A band-filling lower bound for the Kondo lattice model on the diamond lattice at n = 1

Spin-½ electrons move on an infinite three-dimensional lattice with sites A and B in each cell. Each site i also has a localized spin ½, labelled i′. Each cell's bonds, with the far end's cell offset in brackets, are A–B, B–A(1,0,0), B–A(0,1,0), B–A(0,0,1). Each site has four bonds.

  H = −Σ_bonds t T_ij + Σ_sites J_K S_i·S_i′,

with T_ij = Σ_σ (c†_iσ c_jσ + h.c.), n_i = n_i↑ + n_i↓ and S_i the spin at i. Here t = 1 and J_K = 2. There is n = 1 electron per site, and e is the ground-state energy per site. How well does Pauli's principle for composite fermions bound e?

Bounds are rounded outwards (lower ones down, upper ones up). Gaps and percentages come from the printed numbers.

All sites are equivalent, so a ground state averaged over lattice symmetries and spin rotations has ⟨n_iσ⟩ = 1/2. Let F_i = (S_i′·σ)c_i, with σ the Pauli matrices, and y = S_i·S_i′. Summed over spin, c†F = 2y and F†F = (3/4)n_i − 2y. The mean anticommutators are 1 for c and 3/4 − 2⟨y⟩ for F, with no cross term, and ⟨y⟩ ≥ −3/4 makes the latter at most 9/4. For any μ and λ, H − (μ − 3λ/4)N is a quadratic form in (c, F), and each level ε of the hopping matrix gives it the block [[ε − μ, 0.5 + λ/2], [0.5 + λ/2, λ]]. Since 0 ≤ A†A ≤ {A, A†} for any sum A of these operators, the matching block of occupations lies between 0 and diag(1, 9/4). Its least energy f is the sum of the negative eigenvalues of that diagonal matrix times the form's block. They solve E² − τE + D = 0, with τ the product's trace and D its determinant. With both spins,
  e ≥ μ − 0.75λ + 2 avg f(ε),
where avg is the mean over the levels.

At wave vector k the levels solve ε² − 4 − 2 cos k₁ − 2 cos k₂ − 2 cos k₃ − 2 cos(k₁ − k₃) − 2 cos(k₁ − k₂) − 2 cos(k₂ − k₃) = 0. Let w sum the products of t over the walks of j steps from A to each site. By j:
    1: 1 on B(−1,0,0), B(0,−1,0), B(0,0,−1), B. Σw² = 4.
    2: 4 on A; 1 on A(−1,0,0), A(−1,0,1), A(−1,1,0), A(0,−1,0), A(0,−1,1), A(0,0,−1), A(0,0,1), A(0,1,−1), A(0,1,0), A(1,−1,0), A(1,0,−1), A(1,0,0). Σw² = 28.
    3: 7 on 4 sites; 2 on 12 sites; 1 on 12 sites. Σw² = 256.
    4: 28 on A; 12 on 12 sites; 4 on 6 sites; 2 on 24 sites; 1 on 12 sites. Σw² = 2716.
    5: 64 on 4 sites; 30 on 12 sites; 17 on 12 sites; 6 on 16 sites; 3 on 24 sites; 2 on 12 sites; 1 on 12 sites. Σw² = 31504.
    6: 256 on A; 141 on 12 sites; 72 on 6 sites; 42 on 24 sites; 24 on 12 sites; 9 on 24 sites; 6 on 8 sites; 3 on 48 sites; 1 on 12 sites. Σw² = 387136.
The moment M_j = avg ε^j is (−1)^j w at the start, and M_2j = Σw². So M_2 = 4, M_4 = 28, M_6 = 256 and M_8 = 2716, and odd ones vanish.

A site's |t| add up to 4, so x = ε/4 lies in [−1, 1], and any polynomial p(x) ≤ f there gives a bound. It suffices that p ≤ 0, p ≤ τ and p² − τp + D ≥ 0, which exact root isolation confirms. The mean of x^j is M_j/4^j, shown rounded where it is long.
  μ = −0.3, λ = 0.1: τ = ε + 0.525, D = 0.225ε − 0.613125, p = −1.541x² + 1.942x − 0.65, and −0.375 + 2(−0.65 − 1.541 × 0.25) gives e ≥ −2.4455.
  μ = −0.2, λ = 0.1: τ = ε + 0.425, D = 0.225ε − 0.635625, p = 0.547x⁴ − 0.049x³ − 1.877x² + 2.03x − 0.652, and −0.275 + 2(−0.652 − 1.877 × 0.25 + 0.547 × 0.10938) gives e ≥ −2.3979.
  μ = −0.2, λ = 0.1: τ = ε + 0.425, D = 0.225ε − 0.635625, p = −0.79x⁶ − 0.057x⁵ + 1.542x⁴ − 0.002x³ − 2.189x² + 2.024x − 0.624, and −0.275 + 2(−0.624 − 2.189 × 0.25 + 1.542 × 0.10938 − 0.79 × 0.0625) gives e ≥ −2.3790.
For the last, with each entry rounded from its exact value:
ε | τ | D | roots | f | p
−4 | −3.575 | −1.536 | −3.963, 0.388 | −3.963 | −4.026
−3 | −2.575 | −1.311 | −3.010, 0.435 | −3.010 | −3.012
−2 | −1.575 | −1.086 | −2.094, 0.519 | −2.094 | −2.097
−1 | −0.575 | −0.861 | −1.259, 0.684 | −1.259 | −1.261
0 | 0.425 | −0.636 | −0.613, 1.038 | −0.613 | −0.624
1 | 1.425 | −0.411 | −0.246, 1.671 | −0.246 | −0.249
2 | 2.425 | −0.186 | −0.074, 2.499 | −0.074 | −0.077
3 | 3.425 | 0.039 | 0.012, 3.413 | 0 | −0.004
4 | 4.425 | 0.264 | 0.061, 4.364 | 0 | −0.096

Upper bounds come from trial states. Uncorrelated sites, filled at random so as to minimize just the on-site terms, have energy −1.5. A Fermi sea among frozen local spins (hardly any net spin) gives e ≤ −1.8888. Separate rods holding 5/8 of the bonds, in matrix-product states of bond dimension 120, give e ≤ −1.9297. A gap is the distance from a lower bound to −1.9297, relative to the energy −1.5 + 1.9297 = 0.4297 gained over the uncorrelated sites.

Higher degrees use longer walks:
highest degree allowed | μ | λ | lower bound | gap | seconds
2 | −0.3 | 0.1 | −2.4455 | 120% | 0.2
4 | −0.2 | 0.1 | −2.3979 | 109% | 0.1
6 | −0.2 | 0.1 | −2.3790 | 105% | 0.2
8 | −0.2 | 0.11 | −2.3724 | 103% | 0.2
12 | −0.19 | 0.12 | −2.3693 | 102% | 0.3
16 | −0.19 | 0.12 | −2.3690 | 102% | 0.5
24 | −0.2 | 0.12 | −2.3685 | 102% | 0.8

Bounding the two parts of H separately gives −1.8029 for the free band (at degree 24) and −1.5 for the on-site term, or −3.3029 together, a gap of 320%. The table's last row closes 68% of that. With λ = 0, which leaves out the identity for F†F, degree 24 gives −2.4139 in place of −2.3685.

Anderson's bound instead spreads one cell of H over equivalent terms of an operator h on the sites A000 B000 A001 A010, numbered from 1, and takes its lowest level over all particle numbers. Sites are named by position, so B100 is site B of cell (1,0,0). The best weights round to
  h = −4(T_12 + T_23 + T_24)/3 + 4 S_2·S_2′.
With 0, 1, 2, … electrons the lowest levels are about 0.00, −4.25, −5.124, −5.124, −5.124, −5.124, −5.124, −4.25, 0.00. The proved minimum gives e ≥ −5.1239/2 ≥ −2.5620.
Below, n varies, and new upper bounds are from mean-field states.
n | separate parts | degree 24 | cluster | upper bound
1/4 | −1.1263 | −0.9716 | −1.2361 | −0.7797
1/2 | −2.0150 | −1.6594 | −2.0959 | −1.3087
3/4 | −2.7556 | −2.1246 | −2.4582 | −1.6820
1 | −3.3029 | −2.3685 | −2.5620 | −1.9297
The cluster never beats the degree-24 bound here.

Result: −2.3685 ≤ e ≤ −1.9297, a gap of 102%. The lower bound comes from band filling at degree 24, by a separate certificate that is not shown. The best mean-field energy found, −1.8888, is too high by 0.0409 to 0.4797.